The spinless Salpeter equation for a particle of mass 1 in the soft-core Coulomb potential

In the continuum in three dimensions (ħ = c = 1), H = √(p² + 1) + V(r), with V = −2/√(r² + 0.25). Bound the lowest level E for ℓ = 0, 1 and 3. Gaps are relative to the binding energy below 1.

Bounds are rounded outwards (lower ones down, upper ones up). Gaps and other percentages come from the printed numbers.

Two local substitutes for the root give lower bounds. One is Herbst's inequality, which in the sector ℓ is |p| ≥ C/r with C = 2Γ(ℓ/2 + 1)²/Γ(ℓ/2 + ½)². It's applied after √(p² + 1) ≥ s|p| + √(1 − s²) for any s in [0, 1]. The other uses that the square root is operator monotone: for any φ(r), 1 + p² ≥ M = 1 + φ′ + (2ℓ + 2)φ/r − φ², so H ≥ V + √M if M ≥ 0. From above, the root lies below each tangent (1 + p² + μ²)/(2μ), which gives a Schrödinger operator, and Ritz's method can take it exactly in momentum space. All bounds are proved in interval arithmetic. Brackets show the gap to the best bound on the other side.

For ℓ = 0, where the binding energy is about 1.41 (uncertified):
- With C = 2/π and s = 0.84, V + 0.84C/r ≥ −1.79, with its minimum at r ≈ 0.42, and the mass adds about 0.543, so E ≥ −1.25 (59%).
- φ = 4.1r e^(−r) gives M = 1 + 12.3e^(−r) − 4.1r e^(−r) − 16.81r²e^(−2r) and E ≥ −0.57 (11%), tightest at r ≈ 0.20 and 1.5.
- φ = 3.2r e^(−r) + 0.305r/(0.25 + r²) gives M = 1 + 0.915/(0.25 + r²) + 9.6e^(−r) − 3.2r e^(−r) − 0.703025r²/(0.25 + r²)² − 1.952r²e^(−r)/(0.25 + r²) − 10.24r²e^(−2r) and E ≥ −0.499 (6.2%), tightest at r ≈ 0.41 and 1.2.
- The best φ solves a Klein–Gordon problem: a validated node count shows 1 + p² ≥ max(−0.456 − V, 0)², so E ≥ −0.456 (3.1%).
- The nonrelativistic tangent μ = 1 adds 1 to the level of p²/2 + V, at most −1.0995, so E ≤ −0.099 (25%).
- The tangent μ = 1.86 adds about 1.1988 to the level of p²/3.72 + V, at most −1.4964, so E ≤ −0.297 (11%).
- The radial function e^(−1.8r) has ⟨V⟩ ≈ −2.2895 and ⟨p²⟩ = 3.24, so Jensen's inequality would put its kinetic term below 2.0592. Its momentum density, ∝ p²/(p² + 3.24)⁴, gives about 1.8842, so E ≤ −0.405 (3.6%).
- Polynomials of 4, 6 and 8 terms times e^(−2.5r) give E ≤ −0.41208, −0.41219 and −0.41219 (1.8 s).
So −0.456 ≤ E ≤ −0.41219, a gap of 3.1%. The last Ritz step gained under 0.1% of that.

For ℓ = 1, where the binding energy is about 0.617 (uncertified):
- With C = π/2 and s = 0.87, V + 0.87C/r ≥ −0.4247, with its minimum at r ≈ 0.93, and the mass adds about 0.4931, so E ≥ 0.068 (51%).
- φ = 9/(5 + r) gives M = 1 + 36/(r(5 + r)) − 90/(5 + r)² and E ≥ 0.331 (8.4%), tightest at r ≈ 1.1.
- φ = 10.2/(5 + r) − 0.295r/(0.04 + r²) gives M = 1 + 40.8/(r(5 + r)) − 1.475/(0.04 + r²) − 114.24/(5 + r)² + 6.018r/((5 + r)(0.04 + r²)) + 0.502975r²/(0.04 + r²)² and E ≥ 0.357 (4.2%), tightest at r ≈ 0.73 and 2.2.
- The best φ gives E ≥ 0.370 (2.1%).
- The nonrelativistic tangent μ = 1 adds 1 to the level of p²/2 + V, at most −0.4520, so E ≤ 0.548 (29%).
- The tangent μ = 1.64 adds about 1.1249 to the level of p²/3.28 + V, at most −0.6740, so E ≤ 0.451 (13%).
- The radial function r e^(−1.5r) has ⟨V⟩ ≈ −1.3358 and ⟨p²⟩ = 2.25, so Jensen's inequality would put its kinetic term below 1.8028. Its momentum density, ∝ p⁴/(p² + 2.25)⁶, gives about 1.7225, so E ≤ 0.387 (2.8%).
- Polynomials of 4, 6 and 8 terms times r e^(−2.5r) give E ≤ 0.38626, 0.38325 and 0.38302 (1.9 s).
So 0.370 ≤ E ≤ 0.38302, a gap of 2.1%. The last Ritz step gained 1.8% of that.

For ℓ = 3, where the binding energy is about 0.138 (uncertified):
- With C = 9π/8 and s = 0.56, V + 0.56C/r ≥ −0.0024, with its minimum at r ≈ 6.0, and the mass adds about 0.8285, so E ≥ 0.826 (26%).
- φ = 10/(10 + r) gives M = 1 + 80/(r(10 + r)) − 110/(10 + r)² and E ≥ 0.851 (8.0%), tightest at r ≈ 6.8.
- φ = 13/(10 + r) − 1.33r/(4 + r²) gives M = 1 + 104/(r(10 + r)) − 11.97/(4 + r²) − 182/(10 + r)² + 34.58r/((10 + r)(4 + r²)) + 0.8911r²/(4 + r²)² and E ≥ 0.8560 (4.3%), tightest at r ≈ 7.5.
- The best φ gives E ≥ 0.86172 (0.18%).
- The nonrelativistic tangent μ = 1 adds 1 to the level of p²/2 + V, at most −0.124273, so E ≤ 0.87573 (10%).
- The tangent μ = 1.15 adds about 1.009783 to the level of p²/2.3 + V, at most −0.142653, so E ≤ 0.86713 (3.9%).
- The radial function r³ e^(−0.61r) has ⟨V⟩ ≈ −0.303667 and ⟨p²⟩ = 0.3721, so Jensen's inequality would put its kinetic term below 1.171367. Its momentum density, ∝ p⁸/(p² + 0.3721)¹⁰, gives about 1.166270, so E ≤ 0.86261 (0.64%).
- Polynomials of 4, 6 and 8 terms times r³ e^(−0.6r) give E ≤ 0.862041, 0.861985 and 0.861974 (2.1 s).
So 0.86172 ≤ E ≤ 0.861974, a gap of 0.18%. The last Ritz step gained 4.3% of that.

The step from ℓ = 0 to ℓ = 1 is therefore between 0.782 and 0.840.